Beyond T2 with three-electron density matrices: CN₂O₂ (SMILES N#C[N+](=O)[O-]), (8e, 8o)

The model geometry is planar C2v, with these bond lengths in Å: C–N1 1.14; C–N2 1.42; N2–O1, N2–O2 1.20. Angles: N1–C–N2 180°, O1–N2–C 116°. H is the Coulomb Hamiltonian of 8 electrons in the 8 natural orbitals of a ¹A₁ CASSCF/cc-pVDZ solution, with 14 inner orbitals (9 a₁, 1 b₁, 4 b₂) kept full. This finite model is defined by its integrals in double precision, and its lower bounds say nothing about the continuum.

Orbitals (C2v labels; main atomic weights):
1 (a₁): σ(C–N2); N2 2p 38%, C 2p 24%, C 2s 22%
2 (b₁): π(C–N1); N1 2p 51%, C 2p 48%
3 (b₂): in-plane π(C–N1); N1 2p 52%, C 2p 48%
4 (a₂): nonbonding π; O 2p 99%
5 (b₁): π*(N–O); O 2p 57%, N2 2p 32%
6 (b₂): in-plane π*(C–N1); C 2p 50%, N1 2p 47%
7 (b₁): π*(C–N1); C 2p 48%, N1 2p 41%
8 (a₁): σ*(C–N2); C 2s 30%, N2 2p 25%, C 2p 21%

The determinant Φ with occupations |22220000⟩ lies at −296.3122 hartree. E is H's lowest singlet eigenvalue, in millihartree (mEh) from there, and −E will be called the correlation energy. How much of the gap that the two-electron conditions leave do the four three-electron conditions close, and which of them matter?

Energy bounds are rounded outwards (lower ones down, upper ones up). The gaps and percentages that follow come from the printed numbers, except the last sentence's shares, which are rounded to add up to 100%.

⟨H⟩ is linear in the one- and two-electron density matrices (the moments), so its minimum under conditions that every state obeys is a lower bound, here certified in interval arithmetic. The minimizing moments are called the optimum. With annihilators a, occupations n = a†a and their total N, ⟨B†B⟩ ≥ 0 for any linear combination B of monomials aa (D), a†a† (Q) or a†a (G). For aaa (T1) or a†aa (T2), the three-electron terms cancel in ⟨B†B + BB†⟩ ≥ 0. The moments are spin-invariant, and obey the sum rules ⟨X(N − 8)⟩ = ⟨XS_z⟩ = 0 for X = 1 or a†a.

Full CI (468 ¹A₁ functions) gives a state Ψ with the leading weights |22220000⟩ 0.855, |22202000⟩ 0.070, |21120110⟩ 0.018, |22020200⟩ 0.016, |20220020⟩ 0.012, |02220002⟩ 0.0073. Ψ proves E ≤ −163.4037 and is numerically exact, so a lower bound's gap to that is its own slack. With two-electron moments alone:
conditions | E ≥ | gap | gap over −E | seconds
DQG | −174.98 | 11.5763 | 7.1% | 0.2
DQG+T1 | −167.90 | 4.4963 | 2.8% | 0.5
DQG+T1+T2 | −164.446 | 1.0423 | 0.64% | 3.3

T1 and T2 each ask only that a sum of two squares be positive. With three-electron moments as further unknowns, each square can be held positive alone: ⟨B†B⟩ ≥ 0 for B of type aaa (D3) and a†a†a† (Q3), which add up to T1, and a†aa (E3) and a†a†a (F3), which add up to T2. The sum rules, now also with X = a†a†aa, tie the 56 electron triples to the 28 pairs. The unknowns grow from 319 to 4,361, and the new conditions are matrices of these sizes, by spatial symmetry.
operators | a₁ | a₂ | b₁ | b₂
D3, Q3, spin 1/2 | 42 | 41 | 43 | 42
D3, Q3, spin 3/2 | 14 | 17 | 11 | 14
E3, F3, spin 1/2 | 128 | 124 | 132 | 128
E3, F3, spin 3/2 | 56 | 58 | 54 | 56

Each line below adds some of them to DQG+T1+T2. An eigenvalue is the least value of a condition's mean square over B with coefficients of norm 1, and the last column has those below −10⁻⁵ of the conditions left out, at the optimum found. That optimum is uncertified. Its three-electron moments do not enter ⟨H⟩ and need not be unique, so one violated inequality can sometimes be mended at no cost, even where the whole condition cannot.
added | E ≥ | gap over −E | share of the DQG+T1+T2 gap closed | seconds | eigenvalues
D3 and Q3 | −164.446 | 0.64% | 0% | 80 | E3 −0.0073, F3 −0.0076
E3 | −163.5886 | 0.11% | 82% | 81 | D3 −0.00003, Q3 −0.00075, F3 −0.0011
F3 | −163.5901 | 0.11% | 82% | 81 | D3 −0.0011, Q3 −0.00003, E3 −0.0017
E3 and F3 | −163.4542 | 0.031% | 95% | 84 | D3 −0.00005, Q3 −0.00002
all four | −163.4512 | 0.029% | 95% | 100 | –

With D3 and Q3, the optimum violates F3, for example on orbitals 1 [σ(C–N2)], 4 [nonbonding π] and 8 [σ*(C–N2)]. Take B₁ = a†₄↑a†₈↑a₄↓ and B₂ = a†₁↑a†₄↑a₄↓.
rounded mean of | Ψ | optimum
B₁†B₁ = (1−n₄↑)n₄↓(1−n₈↑) = n₄↓ − n₄↑n₄↓ − n₄↓n₈↑ + n₄↑n₄↓n₈↑ | 0.0001 | 0.0001
B₂†B₂ = (1−n₁↑)(1−n₄↑)n₄↓ | 0.0000 | 0.0000
B₁†B₂ = (1−n₄↑)n₄↓a†₁↑a₈↑ | 0.0000 | 0.0006
In the last column B₂ has a mean square of about zero, which by Cauchy–Schwarz leaves no room for such a cross term. For B = B₁ − B₂, ⟨B†B⟩ = 0.0001 + 0.0000 − 2×0.0006 = −0.0011, against 0.0001 in Ψ. T2 lets this pass, because the optimum's ⟨BB†⟩ is about 0.0015, which makes up for it. Imposing this 2×2 block alone gains next to nothing.

With E3, the optimum violates F3, for example on orbitals 3 [in-plane π(C–N1)] and 4 [nonbonding π]. For B = a†₃↑a†₄↑a₄↓, B†B = (1−n₃↑)(1−n₄↑)n₄↓ = n₄↓ − n₃↑n₄↓ − n₄↑n₄↓ + n₃↑n₄↑n₄↓ has the rounded mean 0.00000 in Ψ, but −0.00009 in that optimum. T2 lets this pass, because the optimum's ⟨BB†⟩ is about 0.00027, which makes up for it. Imposing this inequality alone gives E ≥ −163.5878, closing 0.4% of the gap of that rung.

With F3, the optimum violates E3, for example on orbitals 1 [σ(C–N2)], 3 [in-plane π(C–N1)], 5 [π*(N–O)], 6 [in-plane π*(C–N1)] and 8 [σ*(C–N2)]. Take B₁ = a†₅↓a₁↓a₁↑, B₂ = a†₅↓a₃↓a₃↑, B₃ = a†₅↓a₆↓a₆↑ and B₄ = a†₅↓a₈↓a₈↑.
rounded mean of | Ψ | optimum
B₁†B₁ = n₁↑n₁↓(1−n₅↓) = n₁↑n₁↓ − n₁↑n₁↓n₅↓ | 0.90722 | 0.90689
B₂†B₂ = n₃↑n₃↓(1−n₅↓) | 0.87944 | 0.87912
B₃†B₃ = (1−n₅↓)n₆↑n₆↓ | 0.01830 | 0.01822
B₄†B₄ = (1−n₅↓)n₈↑n₈↓ | 0.00788 | 0.00789
B₁†B₂ = (1−n₅↓)a†₁↑a†₁↓a₃↓a₃↑ | 0.00205 | 0.00209
B₁†B₃ = (1−n₅↓)a†₁↑a†₁↓a₆↓a₆↑ | −0.01002 | −0.01005
B₁†B₄ = (1−n₅↓)a†₁↑a†₁↓a₈↓a₈↑ | −0.08404 | −0.08413
B₂†B₃ = (1−n₅↓)a†₃↑a†₃↓a₆↓a₆↑ | −0.12398 | −0.12405
B₂†B₄ = (1−n₅↓)a†₃↑a†₃↓a₈↓a₈↑ | −0.00582 | −0.00587
B₃†B₄ = (1−n₅↓)a†₆↑a†₆↓a₈↓a₈↑ | 0.00182 | 0.00110
For B = B₁ + B₂ + 6B₃ + 10B₄, the last column gives ⟨B†B⟩ = 0.90689 + 0.87912 + 36×0.01822 + 100×0.00789 + 2×0.00209 − 12×0.01005 − 20×0.08413 − 12×0.12405 − 20×0.00587 + 120×0.00110 = −0.04209, against 0.05076 in Ψ. T2 lets this pass, because the optimum's ⟨BB†⟩ is about 11, which makes up for it. Imposing this 4×4 block alone gains next to nothing.

The optima can be compared with Ψ. In this selection, n with no arrow counts both spins, and S is an orbital's spin.
rounded mean of | Ψ | all four | DQG+T1+T2 | DQG
n₁ | 1.978 | 1.978 | 1.978 | 1.973
n₂ | 1.936 | 1.936 | 1.934 | 1.927
n₃ | 1.936 | 1.935 | 1.934 | 1.926
n₄ | 1.844 | 1.844 | 1.843 | 1.839
n₅ | 0.163 | 0.163 | 0.164 | 0.171
n₆ | 0.065 | 0.065 | 0.067 | 0.073
n₇ | 0.058 | 0.058 | 0.060 | 0.064
n₈ | 0.021 | 0.021 | 0.021 | 0.027
a†₅↑a†₅↓a₄↓a₄↑ | −0.262 | −0.262 | −0.262 | −0.263
a†₆↑a†₆↓a₃↓a₃↑ | −0.135 | −0.135 | −0.136 | −0.144
a†₇↑a†₇↓a₂↓a₂↑ | −0.115 | −0.115 | −0.116 | −0.125
S₃·S₆ | −0.014 | −0.014 | −0.014 | −0.017
S₂·S₇ | −0.012 | −0.012 | −0.012 | −0.014

So −163.4512 ≤ E ≤ −163.4037. The three-electron conditions divide the gap by about 1.0423/0.0475 = 22, for 30 times the run time. What is left is the sum of the certificate's squares in Ψ. In the one found, before rounding, F3 holds 47%, E3 holds 46%, Q3 holds 6% and the others 1%.